Hydrogen in a hard sphere with an electric field

In atomic units and without spin, H = ½p² − 1/r + 0.4z in the continuum ball r < 3, with ψ = 0 at its wall. Enclose E, the lowest level with L_z = 0. Levels are counted within that sector.

Bounds are rounded outwards (lower ones and floors down, upper ones up). Gaps come from the printed numbers.

Split off U = 0.4z, which is at least −1.2 in the ball. The rest separates, and local energies bound its first levels:
level | orbital | at least | with U = −1.2
1 | 1s | −0.424 | −1.624
2 | 2p | 0.481 | −0.719
3 | 2s | 1.111 | −0.089
4 | 3d | 1.292 | 0.092
5 | 4f | 2.203 | 1.003

Try f = (3 − r)Y(0, 0), where Y(ℓ, m) are normalized spherical harmonics with Condon–Shortley signs.
  zY(0, 0) = r[(√3/3)Y(1, 0)], and ⟨r⟩ = 3/2.
With ⟨½p²⟩ = 5/9 and ⟨1/r⟩ = 5/6, E ≤ 5/9 − 5/6 ≤ −0.277, and the variance is 0.4304. Temple's bound E ≥ ⟨H⟩ − variance/(ρ − ⟨H⟩) needs a floor ρ under level 2 but above ⟨H⟩, and −0.719 is too low.

To raise it, replace U by sU − 1.2(1 − s), so that every level rises with s. A floor ρ for one level then stays valid at larger s. There, each negative root of (H − ρ)v = μ(H − ρ)²v in a basis gives a floor ρ + 1/μ for one of the levels below (Lehmann). With 105 polynomials, and each s chosen beforehand from their Ritz values:
s | floor used | new floors, from level 1 | seconds, given the matrices
0.7 | 1.003 for level 5 | −0.832, 0.040, 0.761, 0.924 | 0.005
0.8 | 0.924 for level 4 | −0.727, 0.139, 0.878 | 0.004
1 | 0.878 for level 3 | −0.522, 0.331 | 0.007
With ρ = 0.331 as the floor for level 2, the single function f gives E ≥ −0.2778 − 0.4304/0.6088 ≥ −0.99. Three orthogonal functions, each normalized, do better:
function | row of H | row of H² | coefficient
(3 − r)Y(0, 0) | −0.278, 0.441, 0.370 | 0.5075, 0.5807, 0.2160 | 5
(3 − r)(r − 3/2)Y(0, 0) | 0.441, 1.167, 0.245 | 0.5807, 3.2711, 0.7893 | −1
r(3 − r)Y(1, 0) | 0.370, 0.245, 0.583 | 0.2160, 0.7893, 1.1810 | −1
That mixture has ⟨H⟩ ≈ −12.82/27 ≈ −0.475, ⟨H²⟩ ≈ 10.7512/27 ≈ 0.3982 and variance 0.173, so −0.69 ≤ E ≤ −0.47.

Lehmann's lower bound is Temple's for the best mixture. Here it and Ritz's upper bound use polynomials in r, x, y and z that vanish at the wall, and Δ ≈ 0.854 is the distance to level 2.
degree | functions | Lehmann from 0.331 | Ritz | gap/Δ | seconds, given the matrices
1 | 1 | −0.99 | −0.27 | 0.84 | 0.004
2 | 3 | −0.69 | −0.48 | 0.25 | 0.003
3 | 6 | −0.545 | −0.518 | 0.032 | 0.002
4 | 10 | −0.5229 | −0.5215 | 0.0016 | 0.003
5 | 15 | −0.521738 | −0.521680 | 6.8e-5 | 0.003
7 | 28 | −0.52168362 | −0.52168341 | 2.5e-7 | 0.004
The first floor, −0.719, is below E itself.

The best function has ⟨z⟩ ≈ −0.499 (f has 0), and its largest weights are 0.8966 on Y(0, 0), 0.0991 on Y(1, 0), 0.0042 on Y(2, 0), 9.3e-5 on Y(3, 0) and 1.2e-6 on Y(4, 0) (uncertified).

Scaling the applied field:
factor | steps in s | level 2's floor before | after | lower | upper
0.1 | 1 | 0.361 | 0.479 | −0.42493 | −0.42492
0.3 | 1 | 0.121 | 0.465 | −0.43257 | −0.43256
0.7 | 2 | −0.359 | 0.365 | −0.47130 | −0.47129
1 | 3 | −0.719 | 0.331 | −0.52169 | −0.52168
1.3 | 3 | −1.079 | 0.254 | −0.59118 | −0.59117